Stark shift of phenyl azide at 5 kV/cm

Treat phenyl azide (SMILES [N-]=[N+]=Nc1ccccc1), with the dihedral C–C–N–N near 0°, as a rigid rotor with principal axes a, b and c, ignoring nuclear spin and any torsion or inversion (whose tunnelling can average away a component of a real dipole). Its calculated dipole (B3LYP/def2-SVPD) is 1.85 D along the a axis and 0.28 D along the b axis. With no angular momentum about the field, a state is a function of the field's direction n = (x, y, z) in the frame (a, b, c). In GHz, with its rounded rotational constants, a coupling of 0.5034 per D·kV/cm and L = −i n×∇ on the unit sphere,

H = 4.9 L_x² + 1.07 L_y² + 0.879 L_z² − 4.66x − 0.7y.

Bound its lowest eigenvalue E, and how well 5 kV/cm orients the dipole. All claims are about this model, not about experiment.

Bounds, including derived ones and any figure marked "at least", are rounded outwards (lower ones down, upper ones up), and the field term's minimum is rounded down. Gaps and percentages come from the printed bounds.

The field term alone gives E ≥ −4.71229. To use the kinetic energy, take Barta's bound E ≥ min Hψ/ψ with ψ = exp(k·n). The linear part of this local energy is (1.949k_x − 4.66)x + (5.779k_y − 0.7)y, when k_z = 0, and the rest is −4.9(n×k)_x² − 1.07(n×k)_y² − 0.879(n×k)_z². Cancelling the linear part, with k ≈ (2.39, 0.121, 0), proves E ≥ −6.19, worse than before. The better choice k = (1.2, 0.09, 0) has

Hψ/ψ ≈ −2.3212x − 0.1799y − 0.0071x² + 0.1899xy − 1.2658y² − 1.5805z².

Add 1.581(x² + y² + z² − 1), which is zero, and complete the squares:

1.574(x + 0.06032y − 0.7374)² + 0.3095(y − 0.06443)² + 0.00051z² − 2.4381.

Done in exact fractions, this gives E ≥ −2.439.

From above, k = (1.5, 0.1, 0) has |⟨n⟩| = coth 2|k| − 1/(2|k|) = 0.672309, with |k| = 1.50333, and energy (0.672309/1.50333)(0.9745·1.5² + 2.8895·0.1² − 4.66·1.5 − 0.7·0.1). Hence E ≤ −2.163.

For a convergent ladder, keep the spherical harmonics up to J, and within the rest replace the field term by its minimum, about −4.71229. That lowers H and leaves only shell J + 1 coupled; higher shells lie above 0.879(J + 2)(J + 3) − 4.71229. At J = 0 the coupled levels solve E = −4.66²/[3(−2.763 − E)] − 0.7²/[3(1.067 − E)], the rest of shell 1 lies at 1.258, and the bound is the least of all these.

J | lower | Ritz (upper) | gap/|E| | time
0 | −4.5 | 0 | 207% | 6 ms
1 | −2.53 | −1.90 | 29% | 6 ms
2 | −2.186 | −2.163 | 1.1% | 6 ms
3 | −2.17799 | −2.17761 | 0.017% | 6 ms
4 | −2.1779067 | −2.1779038 | 0.00013% | 8 ms
5 | −2.1779063 | −2.1779062 | 4.6×10⁻⁶% | 10 ms

So the exponentials miss E by 12% from below and 0.68% from above, and the ladder passes them at J = 2 and J = 3. Second-order perturbation theory, −(4.66²/1.949 + 0.7²/5.779)/3 = −3.74, is too low by at least 1.5. Harmonic libration about the field, with quanta 2.878 and 3.299, gives half their sum less 4.71229, or −1.624, too high by at least 0.55. Taken alone, the dipole along a gives [−2.1619, −2.1618] and the dipole along b gives [−0.028177, −0.028176]; their sum is too low by at least 0.012.

E is concave in the field, and its slope against the relative field is −√(4.66² + 0.7²)⟨cos⟩, for the angle between dipole and field. At 4.95 and 5.05 kV/cm it is at least −2.146392 and −2.209502, against at most −2.177906 midway. So (−2.146392 + 2.177906)/0.01 ≤ √(4.66² + 0.7²)⟨cos⟩ ≤ (−2.177906 + 2.209502)/0.01, and for phenyl azide ⟨cos⟩ lies in [0.6687, 0.6706]. The last Ritz state has ⟨n⟩ = (0.67, 0.046, 0), uncertified, for a dipole along (0.989, 0.149, 0). The next eigenvalue of this H, 1.949 above E without a field, lies in [2.530533, 2.530534] by the last row's matrices, which is 4.70843 to 4.70845 above it.

Gaps and ratios use the printed bounds unless stated. Intermediate decimals and uncertified values are each rounded from full precision. The comparisons with E use the table's best bounds, which are tighter than the worked exponentials'.